The vertical singlet–triplet gap of BeC, by partitioning

BeC has a bond of 1.67 Å, with z pointing from Be to C. Ĥ is the Coulomb Hamiltonian of 6 electrons (4 more are frozen) in 8 orbitals: 3σ² 4σ² 1π² of Hartree–Fock (ROHF) in cc-pVTZ, and the 4 virtual combinations closest to the ANO-RCC-MB space. Its rounded integrals define a finite-basis problem, not the continuum one. Energies are in mEh, with totals counted from E(ROHF) = −52.269 Eh. The spin-averaged Fock levels are 3σ −729 (72% on C), 4σ −317 (61% on C), 1π −117 (81% on C), 5σ −4 (71% on Be), 2π 174 (81% on Be) and 6σ 493 (62% on Be). Percentages are uncertified weights of orbitals on atoms and, below, of vectors in excitations i → a of the ROHF determinant (only the largest are listed). The active orbitals are then relaxed to minimize the mean energy of the two states below (CASSCF), and keep their names.

Bound G = E(triplet) − E(singlet) between the lowest states of each spin in these orbitals (labels in C₂v), from growing sets of perturbatively selected configurations. Bounds are rounded outwards. Widths are taken from the printed bounds; other table entries, intermediate steps and diagnostics use unrounded values.

As an exception, the bounds on G come from the printed bounds on the two energies. The Ritz bound U is rounded up.

Each set starts from the heaviest configuration in its spin's lowest state, as found by an untimed diagonalization. The kept configurations give a Ritz bound U, with residual r. Replacing Ĥ's block among the others by anything smaller gives a lower bound, as a small Schur complement. Two choices are a flat floor q, and a scaled diagonal U + κ(D − U), with D each configuration's mean energy. The best q and κ are found from that whole block, and proved by Cholesky factorizations. For small r, the scaled bound is usually about U − e₂/κ, where e₂ = Σr²/(D − U) is the second-order correction.

The singlet (328 ¹A₁ states) starts from another filling of 1π². Left outside is a state that is 77% other fillings of 1π², too low for a useful κ. With a residual norm of 328.20 and q = −60, the flat bound is 6.30 − √(66.30² + 328.20²) ≈ −328.6.
kept | ms | U | ‖r‖ | q | flat bound | e₂ | κ | scaled bound | state that limits κ
1 | 21 | 72.6 | 328 | −60 | −328.6 | – | – | – | 77% other fillings of 1π²
5 | 38 | 8.5 | 265 | 69 | −258.4 | 81.5 | 0.16 | −223.6 | 38% 4σ² → 1π²
13 | 31 | −21.0 | 229 | 84 | −232.4 | 46.9 | 0.26 | −169.8 | 72% 4σ² → 1π²
34 | 39 | −47.3 | 160 | 150 | −200.0 | 16.8 | 0.42 | −108.3 | 69% 1π² → 5σ²
74 | 49 | −62.3 | 96.9 | 375 | −99.4 | 5.19 | 0.61 | −72.3 | 62% 4σ² → 1π 2π
152 | 74 | −67.1 | 42.7 | 394 | −73.3 | 0.864 | 0.66 | −68.7 | 54% 4σ² → 2π²
With 74 kept, the scaled bound is 4.3 under the uncertified −68.049, and the flat one 31. Plain U − e₂ is no bound: with 34 kept it gives −64.1, above that −68.049.

The triplet (384 ³A₂ states) starts from ROHF's occupations. Left outside is a state that is 86% 4σ → 5σ, too low for a useful κ. With a residual norm of 303.46 and q = −48, the flat bound is −20.27 − √(27.73² + 303.46²) ≈ −325.0.
kept | ms | U | ‖r‖ | q | flat bound | e₂ | κ | scaled bound | state that limits κ
1 | 29 | 7.5 | 303 | −48 | −325.0 | – | – | – | 86% 4σ → 5σ
5 | 51 | −57.5 | 247 | 164 | −219.3 | 65.0 | 0.40 | −180.3 | 33% 4σ 1π → 5σ 2π
15 | 51 | −74.8 | 224 | 166 | −214.3 | 43.9 | 0.45 | −160.6 | 59% 1π → 2π
37 | 54 | −89.8 | 188 | 167 | −203.9 | 26.5 | 0.47 | −145.8 | 59% 1π → 2π
84 | 59 | −108.8 | 113 | 212 | −154.1 | 7.64 | 0.62 | −121.9 | 74% 1π → 2π
173 | 110 | −115.6 | 52.6 | 225 | −126.0 | 1.48 | 0.66 | −118.1 | 61% 1π → 2π
With 84 kept, the scaled bound is 4.7 under the uncertified −117.176, and the flat one 37. Plain U − e₂ is no bound: with 37 kept it gives −116.3, above that −117.176. Ignoring the signs outside the kept 84, as Gershgorin's discs do, would cut κ from 0.62 to −0.09.

Factorizations show that no other symmetry of either spin in this space falls below its bound. Row by row, with the better lower bound, G lies in [−397.6, 336.1], [−188.8, 166.1], [−139.6, 95.0], [−98.5, 18.5], [−59.6, −36.5] and [−51.0, −46.9]. The last is [−1.39, −1.27] eV, with a width of 8.3% of the uncertified |G| = 49.13 mEh. In this space the triplet is lower, as row 5 is the first to show.

Varying Be–C, with new orbitals and about 45% kept:
Be–C | singlet | energy | triplet | energy | G
1.50 Å | ¹A₁, 74% other fillings of 1π² | [−52.4, −50.3] | ³A₂, 59% ROHF's occupations | [−102.8, −99.8] | [−52.5, −47.4]
1.67 Å | ¹A₁, 79% other fillings of 1π² | [−68.7, −67.1] | ³A₂, 67% ROHF's occupations | [−118.1, −115.6] | [−51.0, −46.9]
2.00 Å | ¹A₁, 72% other fillings of 1π² | [−60.1, −52.3] | ³A₂, 70% ROHF's occupations | [−101.9, −99.9] | [−49.6, −39.8]
2.30 Å | ¹A₁, 68% other fillings of 1π² | [−29.9, −26.0] | ³A₂, 74% ROHF's occupations | [−76.0, −74.2] | [−50.0, −44.3]
2.70 Å | ¹B₁, 60% 1π → 5σ | [−5.58, −4.98] | ³A₂, 85% ROHF's occupations | [−55.21, −54.93] | [−50.23, −49.35]